The quadrupole polarizability of Hulthén's screened hydrogen atom (screening 1/2), in three dimensions

One particle moves in the 3D continuum with H = −½∇² + V and V = −(1/2)/(exp(r/2) − 1). The positive function ψ = [exp(−3r/4) − exp(−5r/4)]/r solves Hψ = Eψ with E = −9/32, and so is the ground state. For W = r² P₂(cos θ), bound α = 2⟨Wψ|(H − E)⁻¹|Wψ⟩/⟨ψ|ψ⟩ from both sides, using only averages in ψ. Bounds are rounded outwards. Widths are taken from the printed bounds; other table entries, intermediate steps and diagnostics use unrounded values.

As an exception, percentages come from the printed numbers.

The density ψ² has ⟨r²⟩ = 1489/450, ⟨r³⟩ = 39743/4500, ⟨r⁴⟩ = 965041/33750, ⟨r⁵⟩ ≈ 109.147 and ⟨r⁶⟩ ≈ 481.043. With u = rψ′/ψ, ⟨u²r²⟩ = 176893/7200, ⟨u²r³⟩ = 1322401/14400 and ⟨u²r⁴⟩ ≈ 396.563, and by parts ⟨2urᵏ⟩ = −(k + 3)⟨rᵏ⟩. The angular factor Y = P₂(cos θ) has mean square 1/5, and −r²∇²Y = 6Y.

For a trial response Fψ, the energy above E is ½⟨|∇F|²⟩, so Hylleraas's principle reads α ≥ ⟨4FW − |∇F|²⟩. With F = f(r)Y this is (1/5)⟨4fr² − f′² − 6f²/r²⟩. The best multiple of r² gives Kirkwood's α ≥ (1/5)×(965041/16875)²/(1489/45) ≈ 19.76. Adding r³ gives the matrix [1489/45, 39743/375; 39743/375, 965041/2250] and source v = (57.1876, 218.295), so f = 0.4706 r² + 0.3927 r³ and α ≥ (1/5)×112.631 ≈ 22.526.

From above, take any flow J that carries the induced charge, −∇·(ψ²J) = 2ψ²W. Then ⟨4FW − |∇F|²⟩ = ⟨|J|² − |J − ∇F|²⟩, so α ≤ ⟨|J|²⟩ (Thomson's principle), with no need for a gap. For J = aY r̂ + br∇Y, any a(r) fixes 6b = 2r³ + ra′ + (2 + 2u)a, and α ≤ (1/5)⟨a² + 6b²⟩. A purely angular flow gives α ≤ (2/15)⟨r⁶⟩ ≈ 64.14. For a = cr, the bound is (1/30)[1924.17 − 2×(3860164/16875)c + Bc²], with B = 4×(176893/7200) − 15×(1489/450) = 87553/1800. At c ≈ 4.703 it is α ≤ 28.28. Two terms have B = [48.6406, 155.371; 155.371, 614.064] and the source 4v, so a = 0.8380 r + 1.210 r² and α ≤ 22.533.

With n terms on each side (powers 2, 3, 4, 5, … in f, and one lower in a):
n | ms | α ≥ | α ≤ | width/α
1 | 1 | 19.7 | 28.3 | 38%
2 | 3 | 22.5261 | 22.5329 | 0.030%
3 | 6 | 22.52806 | 22.52826 | 0.00089%
4 | 12 | 22.52810010 | 22.52810093 | 3.7×10⁻⁶%

Before rounding, the width is exactly ⟨|J − ∇F|²⟩. The flow accounts for 67% of it at n = 1 and 71% at n = 2. Kirkwood's value, 19.7675, is 12% too low. Read backwards with the last row, Unsöld's α ≤ 2⟨W²⟩/Δ limits the gap Δ from E to this channel's spectrum to at most 0.5078, which says less than the continuum's threshold, 9/32 above E.